Building the Kantorovich potential of seven electrons on 13 sites of a triangular lattice

A finite lattice model has seven electrons, at most one per site. Along two unit vectors at 60°, the sites are A (5,0), B (2,1), C (3,1), D (4,1), E (2,2), F (3,2), G (0,3), H (1,3), J (2,3), K (3,3), L (0,4), M (1,4), P (2,4):

         A
    B C D
     E F
  G H J K
   L M P

The Coulomb pair energy 100/r is rounded to w = 100, 58, 50, 38, 33, 29, 28, 25, 23, 22 at squared distances r² = 1, 3, 4, 7, 9, 12, 13, 16, 19, 21. The mean occupations are ρ = A 0.1, B 0.2, C 0.2, D 0.15, E 0.4, F 0.3, G 0.75, H 0.8, J 0.7, K 0.55, L 0.95, M 0.95, P 0.95. A plan is a mixture of configurations (lists of occupied sites) with these means, and V is the least mean repulsion of any plan. No quantum state with these occupations has less.

The pair energies are
   B   C   D   E   F  G   H   J   K   L   M   P
A 38  58 100  38  50 23  28  33  38  22  25  28
B    100  50 100  58 50  58  50  38  38  38  33
C        100 100 100 38  50  58  50  33  38  38
D             58 100 29  38  50  58  28  33  38
E                100 58 100 100  58  50  58  50
F                    38  58 100 100  38  50  58
G                       100  50  33 100  58  38
H                           100  50 100 100  58
J                               100  58 100 100
K                                    38  58 100
L                                       100  50
M                                           100

Given any potential u on the sites, call a configuration's repulsion minus its sum of u its net energy. If c is the lowest of the 1716 net energies, averaging gives V ≥ c + Σ u_i ρ_i. Start from the Hartree potential Σ_{j≠i} w_ij ρ_j, rounded: u = A 219, B 332, C 351, D 306, E 458, F 430, G 378, H 505, J 520, K 404, L 411, M 476, P 403. The lowest is BDGHJKM, with c = 1241 − 332 − 306 − 378 − 505 − 520 − 404 − 476 = −1680, so V ≥ −1680 + 3015.8 = 1335.8.

If every lowest configuration has at most k electrons in a set S, but ρ(S) > k, raising u on S by δ gains δ(ρ(S) − k), until a fuller configuration ties. Each step scans many sets for an S with a large gain. It lists the configurations that are lowest, then one that ties with them soonest and its present net energy.
1. S = GHJLMP has ρ = 5.1 but gets 4 from BDGHJKM. BDGHJMP has 5 there, at 1271 − 332 − 306 − 378 − 505 − 520 − 476 − 403 = −1649, so δ = 31. Now u = (219, 332, 351, 306, 458, 430, 409, 536, 551, 404, 442, 507, 434), c = −1804, V ≥ 1369.9.
2. S = CEFHKLMP has ρ = 5.1 but gets at most 4 from BDGHJKM, BDGHJMP, BFGHJMP. CFGHJLP has 5 there, at 1363 − 351 − 430 − 409 − 536 − 551 − 442 − 434 = −1790, so δ = 14. Now u = (219, 332, 365, 306, 472, 444, 409, 550, 551, 418, 456, 521, 448), c = −1860, V ≥ 1385.3.
3. S = EFGHKLMP has ρ = 5.65 but gets 5 from BFGHJMP, CFGHJLP. CEHKLMP has 6 there, at 1379 − 365 − 472 − 550 − 418 − 456 − 521 − 448 = −1851, so δ = 9. Now u = (219, 332, 365, 306, 481, 453, 418, 559, 551, 427, 465, 530, 457), c = −1905, V ≥ 1391.15.
4. S = BEGHJKLMP has ρ = 6.25 but gets at most 6 from BFGHJMP, CEHKLMP, CFGHJLP, DEGHKMP. EGHKLMP has 7 there, at 1457 − 481 − 418 − 559 − 427 − 465 − 530 − 457 = −1880, so δ = 25. Now u = (219, 357, 365, 306, 506, 453, 443, 584, 576, 452, 490, 555, 482), c = −2055, V ≥ 1397.4.
5. S = AGHJLMP has ρ = 5.2 but gets at most 5 from BFGHJMP, CEHKLMP, DEGHKMP, EGHKLMP. AEGJLMP has 6 there, at 1239 − 219 − 506 − 443 − 576 − 490 − 555 − 482 = −2032, so δ = 23. Now u = (242, 357, 365, 306, 506, 453, 466, 607, 599, 452, 513, 578, 505), c = −2170, V ≥ 1402.
6. S = ACDFKMP has ρ = 3.2 but gets 3 from AEGJLMP, BFGHJMP, EGHKLMP. AEGHKMP has 4 there, at 1199 − 242 − 506 − 466 − 607 − 452 − 578 − 505 = −2157, so δ = 13. Now u = (255, 357, 378, 319, 506, 466, 466, 607, 599, 465, 513, 591, 518), c = −2209, V ≥ 1404.6.
7. S = DFJKLP has ρ = 3.6 but gets at most 3 from AEGHKMP, AEGJLMP, BFGHJMP, EGHKLMP. BFHJLMP has 4 there, at 1445 − 357 − 466 − 607 − 599 − 513 − 591 − 518 = −2206, so δ = 3. Now u = (255, 357, 378, 322, 506, 469, 466, 607, 602, 468, 516, 591, 521), c = −2218, V ≥ 1406.4.
8. S = ABDGHJKLMP has ρ = 6.1 but gets 6 from AEGJLMP, BFGHJMP, BFHJLMP, DEGJLMP, EGHKLMP, FGHJLMP. BGHJKMP has 7 there, at 1412 − 357 − 466 − 607 − 602 − 468 − 591 − 521 = −2200, so δ = 18. Now u = (273, 375, 378, 340, 506, 469, 484, 625, 620, 486, 534, 609, 539), c = −2326, V ≥ 1408.2.
9. S = JKLMP has ρ = 4.1 but gets at most 4 from AEGJLMP, BFGHJMP, BFHJLMP, BGHJKMP, DEGJLMP, EGHKLMP, FGHJLMP. BHJKLMP has 5 there, at 1467 − 375 − 625 − 620 − 486 − 534 − 609 − 539 = −2321, so δ = 5. Now u = (273, 375, 378, 340, 506, 469, 484, 625, 625, 491, 539, 614, 544), c = −2346, V ≥ 1408.7.
10. S = ACDEFHJK has ρ = 3.2 but gets 3 from AEGJLMP, BFHJLMP, BGHJKMP, BHJKLMP, DEGJLMP, EGHKLMP, EGJKLMP, FGHJLMP. CGHJKLM has 4 there, at 1412 − 378 − 484 − 625 − 625 − 491 − 539 − 614 = −2344, so δ = 2. Now u = (275, 375, 380, 342, 508, 471, 484, 627, 627, 493, 539, 614, 544), c = −2352, V ≥ 1409.1.
11. S = ACDFKLMP has ρ = 4.15 but gets at most 4 from AEGJLMP, BFHJLMP, BGHJKMP, BHJKLMP, CGHJKLM, CGHJKLP, CGHJKMP, DEGJLMP, EGHKLMP, EGJKLMP, FGHJLMP. AEHKLMP has 5 there, at 1249 − 275 − 508 − 627 − 493 − 539 − 614 − 544 = −2351, so δ = 1. Now u = (276, 375, 381, 343, 508, 472, 484, 627, 627, 494, 540, 615, 545), c = −2356, V ≥ 1409.25.
12. S = ABDFGK has ρ = 2.05 but gets 2 from AEGJLMP, AEHKLMP, BFHJLMP, BHJKLMP, CGHJKLM, CGHJKLP, CGHJKMP, CGHKLMP, DEGJLMP, EGHKLMP, EGJKLMP, FGHJLMP. BGHJKMP has 3 there, at 1412 − 375 − 484 − 627 − 627 − 494 − 615 − 545 = −2355, so δ = 1. Now u = (277, 376, 381, 344, 508, 473, 485, 627, 627, 495, 540, 615, 545), c = −2358, V ≥ 1409.3.

The lowest configurations can now be mixed into ρ, and such a plan attains the bound:
probability | configuration | repulsion | sum of u
0.2 | FGHJLMP | 1554 | 3912
0.15 | DEGJLMP | 1306 | 3664
0.1 | AEHKLMP | 1249 | 3607
0.1 | BFHJLMP | 1445 | 3803
0.1 | CGHKLMP | 1330 | 3688
0.1 | EGHKLMP | 1457 | 3815
0.05 | BGHJKMP | 1412 | 3770
0.05 | BHJKLMP | 1467 | 3825
0.05 | CGHJKLM | 1412 | 3770
0.05 | CGHJKLP | 1342 | 3700
0.05 | EGJKLMP | 1457 | 3815
Hence V = 0.2·1554 + 0.15·1306 + 0.1·1249 + 0.1·1445 + 0.1·1330 + 0.1·1457 + 0.05·1412 + 0.05·1467 + 0.05·1412 + 0.05·1342 + 0.05·1457 = 1409.3, which is 98.73 below the mean field, Σ_{i<j} w_ij ρ_i ρ_j ≈ 1508.03. Relative to that 98.73, the gap was 74% initially, 18% after step 3, 4.8% after step 6, 0.61% after step 9 and 0.051% after step 11.

An error in the potential leaves the bound valid, at this price:
change | a lowest configuration | change in c | change in Σ u_i ρ_i | loss
u_L + 5 | AEGJLMP | −5 | 4.75 | 0.25
u_L − 5 | BGHJKMP | 0 | −4.75 | 4.75
u_H + 5 | AEHKLMP | −5 | 4 | 1
u_H − 5 | AEGJLMP | 0 | −4 | 4
u_K + 5 | AEHKLMP | −5 | 2.75 | 2.25
u_K − 5 | AEGJLMP | 0 | −2.75 | 2.75
u_B + 5 | BFHJLMP | −5 | 1 | 4
u_B − 5 | AEGJLMP | 0 | −1 | 1